The best shape of cluster for the extended Hubbard model on a chain with four-rings and three sites per cell at n = 7/9

Spin-½ electrons move on an infinite one-dimensional lattice with sites A, B and C in each cell. Each cell's bonds, with the far end's cell offset in brackets, are of three types:
  α: A–B, A–C
  β: A–A(1)
  γ: B–C(1)
Coordination numbers are 4 for A, and 2 for B and C.

  H = Σ_bonds [−t T_ij + V n_i n_j] + Σ_sites U d_i,

with T_ij = Σ_σ (c†_iσ c_jσ + h.c.), n_i = n_i↑ + n_i↓ and d_i = n_i↑ n_i↓. Here t = 1, V = −0.5 and U = 3. There are n = 7/9 electrons per site, or 7/3 per cell, and e is the ground-state energy per site.

Which of these clusters of five sites gives the highest lower bound on e? Sites are named by position, so B1 is site B of cell 1.
  (a) A0 A1 A2 B2 C3
  (b) A0 B0 A1 B1 C2
  (c) A0 A1 B1 C1 C2
  (d) A0 B0 A1 C1 A2
  (e) A0 B0 C0 A1 C1

Bounds are rounded outwards (lower ones down, upper ones up). Gaps come from the printed numbers.

Averaging a ground state over the lattice's symmetries keeps its energy and gives equivalent terms equal means. The equivalent sites are B ~ C. So if a cluster operator h has the same total coefficient, for each type of term, as one cell of H − μ Σ n_i, then 3e − (7/3)μ = ⟨h⟩, which is at least the lowest level λ of h over all sectors of particle number and Sᶻ. Each bound has its own best μ, and a cluster's means refer to a mixture of the lowest states of h with the right density. A cell has two α bonds, one β bond and one γ bond, so with the sites numbered as listed, equal weights are:
cluster | bonds | shape | weight of a bond (α, β, γ) | of a site (A, B)
(a) | α 34, β 12 23, γ 45 | path | 2, 1/2, 1 | 1/3, 1
(b) | α 12 34, β 13, γ 45 | path | 1, 1, 1 | 1/2, 2/3
(c) | α 23 24, β 12, γ 35 | tree | 1, 1, 1 | 1/2, 2/3
(d) | α 12 34, β 13 35, γ 24 | 4-ring, one dangling site | 1, 1/2, 1 | 1/3, 1
(e) | α 12 13 45, β 14, γ 25 | 4-ring, one dangling site | 2/3, 1, 1 | 1/2, 2/3

Upper bounds come from trial states. Uncorrelated sites, filled at random so as to minimize just the on-site terms, have energy −98/243. A Hartree–Fock state in a quadrupled cell (local spins up to 0.34, a net spin of 0.03 per site, densities that differ by up to 0.40 on equivalent sites) gives e ≤ −1.1840. Matrix-product states of bond dimension 16, 40 and 100 give e ≤ −1.2846, −1.2934 and −1.2938. Large domains of trial states with densities 2/3 and 1 give e ≤ −1.2995. A gap is the distance from a lower bound to −1.2995, relative to the energy −98/243 + 1.2995 ≈ 0.8962 gained over the uncorrelated sites.

Each bound is at its best μ. N lists the particle numbers in one optimal mixture, with uncertified probabilities.
cluster | equal weights | optimized weights | gap | N | seconds
(a) | −1.8866 | −1.7037 | 45% | 4 (0.80), 5 (0.20) | 0.3
(b) | −1.7610 | −1.7005 | 45% | 3 (0.03), 4 (0.97) | 0.2
(c) | −1.6984 | −1.5650 | 30% | 3 (0.05), 4 (0.95) | 0.3
(d) | −1.5320 | −1.4115 | 12% | 2 (0.06), 3 (0.15), 4 (0.37), 5 (0.42) | 0.3
(e) | −1.5124 | −1.4027 | 12% | 2 (0.056), 3 (0.329), 4 (0.245), 5 (0.370) | 0.3

Cluster (e) is best either way. Here a cluster with more bonds always gives the better optimized bound. Reweighting helps (a) most, by 0.1829.

The weights of (a), at μ = −0.85, round to
  h = −2 T_34 − 0.09 T_12 − 0.91 T_23 − T_45 + 0.03 d_1 + 0.65 d_2 + 2.32 d_3 + 4.83 d_4 + 1.17 d_5 − n_3 n_4 − 0.03 n_1 n_2 − 0.47 n_2 n_3 − 0.5 n_4 n_5 − 0.02 n_1 + 0.22 n_2 + 0.65 n_3 + 1.37 n_4 + 0.33 n_5.
With 0, 1, 2, … electrons the lowest levels are about 0.00, −1.52, −2.78, −3.02, −3.129, −3.124, −3.089, −2.36, −1.30, 1.69, 6.10. The proved minimum gives e ≥ [−3.1286 − 0.85 × 7/3]/3 ≥ −1.7040. A separate certificate, not shown, has less rounded coefficients, and its own minimum over all particle numbers gives −1.7037.

The weights of (d), at μ = −0.5, round to
  h = −0.94 T_12 − 1.06 T_34 − 0.85 T_13 − 0.15 T_35 − T_24 + 1.3 d_1 + 1.6 d_3 + 0.1 d_5 + 2.87 d_2 + 3.13 d_4 − 0.39 n_1 n_2 − 0.61 n_3 n_4 − 0.28 n_1 n_3 − 0.22 n_3 n_5 − 0.5 n_2 n_4 + 0.05 n_1 + 0.28 n_3 + 0.17 n_5 + 0.45 n_2 + 0.55 n_4.
The levels are about 0.00, −1.60, −3.070, −3.069, −3.068, −3.067, −3.02, −2.29, −1.51, 1.06, 4.00. The proved minimum gives e ≥ [−3.0696 − 0.5 × 7/3]/3 ≥ −1.4121. A separate certificate with less rounded coefficients gives −1.4115.

For (e), at μ = −0.51, h is the sum over rows of the coefficient times the average of the operators.
operators | equal share | mean at equal shares (uncertified) | optimized coefficient, rounded
T_ij on α bonds, total −2:
  T_12 | 1/3 | 0.20 | −0.93
  T_13 | 1/3 | 1.01 | −0.26
  T_45 | 1/3 | 0.44 | −0.81
d_i on A, total 3:
  d_1 | 1/2 | 0.15 | 1.67
  d_4 | 1/2 | 0.08 | 1.33
d_i on B and C, total 6:
  d_2 | 1/3 | 0.09 | 2.9
  d_3 | 1/3 | 0.01 | 0.27
  d_5 | 1/3 | 0.10 | 2.83
n_i n_j on α bonds, total −1:
  n_1 n_2 | 1/3 | 0.85 | −0.38
  n_1 n_3 | 1/3 | 0.30 | −0.33
  n_4 n_5 | 1/3 | 0.66 | −0.29
n_i on A, total 0.51:
  n_1 | 1/2 | 0.94 | 0.4
  n_4 | 1/2 | 0.75 | 0.11
n_i on B and C, total 1.02:
  n_2 | 1/3 | 0.90 | 0.4
  n_3 | 1/3 | 0.43 | 0.29
  n_5 | 1/3 | 0.90 | 0.33
The terms that leave no choice add −T_14 − T_25 − 0.5 n_1 n_4 − 0.5 n_2 n_5.
The levels are about 0.00, −1.57, −3.012, −3.016, −3.019, −3.020, −2.79, −2.04, −1.37, 1.15, 4.06. The proved minimum gives e ≥ [−3.0201 − 0.51 × 7/3]/3 ≥ −1.4034. A separate certificate with less rounded coefficients gives −1.4027. Equal weights let ⟨T_13⟩ exceed ⟨T_12⟩ by 0.81, and the optimum brings both to about 0.74.

The gap 0.1032 of (e) splits among the terms of H by the difference of their uncertified means:
term | coefficient per site | mean in the bound | in the best trial state | part of the gap
T_ij on α bonds | −2/3 | 0.73876 | 0.84386 | −0.0701
T_ij on β bonds | −1/3 | 1.22467 | 0.68283 | 0.1806
T_ij on γ bonds | −1/3 | 0.97791 | 1.00817 | −0.0101
d_i on A | 1 | 0.11321 | 0.12183 | 0.0086
d_i on B and C | 2 | 0.04835 | 0.05290 | 0.0091
n_i n_j on α bonds | −1/3 | 0.60036 | 0.59618 | 0.0014
n_i n_j on β bonds | −1/6 | 0.62525 | 0.75267 | −0.0212
n_i n_j on γ bonds | −1/6 | 0.48946 | 0.46058 | 0.0048
These approximate parts add up to 0.1031.

Two shapes can share H, each adding its own λ. Pairing (e) with (d) gives −1.3955, and pairing it with (a), (b) or (c) gains nothing at this precision.

Result: −1.3955 ≤ e ≤ −1.2995, a gap of 11%. The lower bound comes from pairing (e) with (d), by a separate certificate that is not shown. The best single-domain mean-field energy found, −1.1840, is too high by 0.1155 to 0.2115.

With U and V tripled, the optimized bounds become (a) −2.1378, (b) −2.1336, (c) −2.0489, (d) −1.9905 and (e) −1.9813, so the lead is unchanged.